Ground-state bootstrap of a triangle of quartic oscillators with a tail

On the whole of ℝ⁴, with ħ = 1, H = ½(p_x² + p_y² + p_z² + p_w²) + V and
  V = 0.5(x² + y² + z² + w²) + (x⁴ + y⁴ + z⁴ + w⁴) + 0.5[(x − y)² + (x − z)² + (y − z)² + (z − w)²].
Bound the ground energy E₀ on both sides.

Bounds, including derived ones, are rounded outwards (lower ones down, upper ones up). Widths and growth factors come from the printed numbers, and keep two significant digits.

Expanded, V = x⁴ + y⁴ + z⁴ + w⁴ + 1.5x² − xy − xz + 1.5y² − yz + 2z² − zw + w². The ground state is invariant under (x, y, z, w) → (−x, −y, −z, −w) and (x, y) → (y, x). The partial derivatives of V are
  V_x = 4x³ + 3x − y − z
  V_y = 4y³ − x + 3y − z
  V_z = 4z³ − x − y + 4z − w
  V_w = 4w³ − z + 2w
Stationarity, ⟨[H, O]⟩ = 0, gives
  O = xp_x: ⟨p_x²⟩ = 4⟨x⁴⟩ + 3⟨x²⟩ − ⟨xy⟩ − ⟨xz⟩
  O = zp_z: ⟨p_z²⟩ = 4⟨z⁴⟩ − ⟨xz⟩ − ⟨yz⟩ + 4⟨z²⟩ − ⟨zw⟩
  O = wp_w: ⟨p_w²⟩ = 4⟨w⁴⟩ − ⟨zw⟩ + 2⟨w²⟩
  O = xp_z − zp_x: −4⟨x³z⟩ + 4⟨xz³⟩ − ⟨x²⟩ − ⟨xy⟩ + ⟨xz⟩ − ⟨xw⟩ + ⟨yz⟩ + ⟨z²⟩ = 0
  O = xp_w − wp_x: −4⟨x³w⟩ + 4⟨xw³⟩ − ⟨xz⟩ − ⟨xw⟩ + ⟨yw⟩ + ⟨zw⟩ = 0
  O = yp_z − zp_y: −4⟨y³z⟩ + 4⟨yz³⟩ − ⟨xy⟩ + ⟨xz⟩ − ⟨y²⟩ + ⟨yz⟩ − ⟨yw⟩ + ⟨z²⟩ = 0
So E₀ = ⟨ε⟩, with ε = 3x⁴ + 3y⁴ + 3z⁴ + 3w⁴ + 3x² − 2xy − 2xz + 3y² − 2yz + 4z² − 2zw + 2w².

Every state has ⟨O†O⟩ ≥ 0, and the ground state also has ⟨O†[H, O]⟩ ≥ 0, as O cannot lower its energy. For O = ∂_x + W, with a polynomial W, these are ⟨P⟩ ≥ 0 and ⟨N⟩ ≥ 0, where
  P = xV_x + W² − W_x, N = ½V_xx − 2WV_x + 0.5|∇W|², and likewise in the other variables.

From below:
  O = ∂_x + 2x − 0.27y − 0.26z − 0.02w: P₁ = 4x⁴ + 7x² − 2.08xy − 2.04xz − 0.08xw + 0.0729y² + 0.1404yz + 0.0108yw + 0.0676z² + 0.0104zw + 0.0004w² − 2
  O = ∂_y − 0.27x + 2y − 0.26z − 0.02w: P₂ = 4y⁴ + 0.0729x² − 2.08xy + 0.1404xz + 0.0108xw + 7y² − 2.04yz − 0.08yw + 0.0676z² + 0.0104zw + 0.0004w² − 2
  O = ∂_z − 0.26x − 0.26y + 2.2z − 0.26w: P₃ = 4z⁴ + 0.0676x² + 0.1352xy − 2.144xz + 0.1352xw + 0.0676y² − 2.144yz + 0.1352yw + 8.84z² − 2.144zw + 0.0676w² − 2.2
  O = ∂_w − 0.02x − 0.02y − 0.26z + 1.8w: P₄ = 4w⁴ + 0.0004x² + 0.0008xy + 0.0104xz − 0.072xw + 0.0004y² + 0.0104yz − 0.072yw + 0.0676z² − 1.936zw + 5.24w² − 1.8
  ε − 0.5P₁ − 0.5P₂ − 0.5P₃ − 0.5P₄ = x⁴ + y⁴ + z⁴ + w⁴ − 0.57045x² + 0.012xy + 0.0166xz + 0.003xw − 0.57045y² + 0.0166yz + 0.003yw − 0.5214z² + 0.0296zw − 0.6542w² + 4
This is 3.63 plus a sum of squares, whose exact Gram matrix has size 11.
Hence E₀ ≥ 3.63.

From above:
  O = ∂_x + 2.7x + 0.1y + 0.1z: N₅ = −21.6x⁴ − 0.8x³y − 0.8x³z − 10.2x² + 4.8xy + 4.8xz + 0.2y² + 0.4yz + 0.2z² + 5.155
  O = ∂_y + 0.1x + 2.7y + 0.1z: N₆ = −0.8xy³ − 21.6y⁴ − 0.8y³z + 0.2x² + 4.8xy + 0.4xz − 10.2y² + 4.8yz + 0.2z² + 5.155
  O = ∂_z + 0.1x + 0.1y + 2.8z: N₇ = −0.8xz³ − 0.8yz³ − 22.4z⁴ + 0.2x² + 0.4xy + 4.8xz + 0.2xw + 0.2y² + 4.8yz + 0.2yw − 16.4z² + 5.6zw + 5.93
  O = ∂_w + 2.6w: N₈ = −20.8w⁴ + 5.2zw − 4.4w² + 4.38
  −ε − 0.2N₅ − 0.2N₆ − 0.2N₇ − 0.2N₈ = 1.32x⁴ + 0.16x³y + 0.16x³z + 0.16xy³ + 0.16xz³ + 1.32y⁴ + 0.16y³z + 0.16yz³ + 1.48z⁴ + 1.16w⁴ − 1.04x² − 0.04xw − 1.04y² − 0.04yw − 0.8z² − 0.16zw − 1.12w² − 4.124
This is −5.06 plus a sum of squares, whose exact Gram matrix has size 11.
Hence E₀ ≤ 5.06.

Give weight 1 to x, y, z and w and weight 2 to each momentum. Both conditions, for all O up to a total weight, and stationarity, for products of two such O, form a semidefinite program in the moments. Its least and greatest ⟨H⟩ bound E₀, and its duals are checked exactly. The width between the bounds is relative to the zero-point energy, E₀ − min V ≈ 4.10.

constraints | free moments | lower | upper | width | seconds
⟨V⟩ with position moments only | 29 | 0 | none | — | 0.03
weight 2, without ⟨O†[H, O]⟩ ≥ 0 | 26 | 3.66 | none | — | 0.04
weight 2 (19 operators) | 26 | 3.66 | 4.83 | 0.29 | 0.08
weight 3 (55 operators) | 88 | 4.1012 | 4.132 | 0.0075 | 0.8
weight 4 (140 operators) | 228 | 4.1030795 | 4.10332 | 5.9×10⁻⁵ | 17

Trial states give E₀ ≤ 4.145 (Hartree product) and E₀ ≤ 4.1030854 (15 oscillator states a variable). The bootstrap's upper bound passes the first at weight 3.

With constraints left out at weight 3, each bound's distance from the opposite end of the best interval, [4.1030795, 4.1030854], grows by the factor in brackets:

restriction | lower | upper
no O above weight 2 mixes variables | 4.1001 (×1.6) | 4.137 (×1.2)
no O above weight 2 mixes three variables | 4.1011 (×1.1) | 4.132 (×1.0)
⟨O†O⟩ only without momenta | 2.31 (×950) | 4.73 (×22)
⟨O†O⟩ only to weight 2 | 3.66 (×240) | 4.83 (×25)
no O of weight 3 acts on z | 4.008 (×50) | 4.27 (×5.8)

The same constraints bound other means. The further columns are uncertified.

mean of | certified at weight 3 | a loose optimum at weight 2, without ⟨O†[H, O]⟩ ≥ 0 | Hartree product state
x² | [0.2171, 0.2213] | 0.26 | 0.22
z² | [0.2043, 0.2076] | 0.24 | 0.20
w² | [0.2318, 0.2377] | 0.29 | 0.23
xy | [0.0217, 0.0251] | 0.041 | 0 within 10⁻⁴
zw | [0.0194, 0.0228] | 0.036 | 0 within 10⁻⁴
yw | [0.0016, 0.0055] | 0.0087 | 0 within 10⁻⁴
x⁴ | [0.1364, 0.1416] | 0.069 | 0.13
p_x² | [1.163, 1.176] | 0.99 | 1.17

O = x + y + 0.93z + 0.81w − 0.08x³ − 0.02x²y − 0.02xy² − 0.08y³ has zero mean, ⟨O[H, O]⟩ ≤ 1.6549 and ⟨O²⟩ ≥ 0.8677, so E₁ − E₀ ≤ 1.908 (diagonalization gives 1.852). The variance of z is at least 0.204, so the dipole sum rule makes its polarizability at least 4 × 0.204² ≥ 0.166. The harmonic approximation min V + ½Σω, with min V ≈ 0 and ω ≈ 1, 1.41, 2, 2.24, gives 3.325, which is provably too low.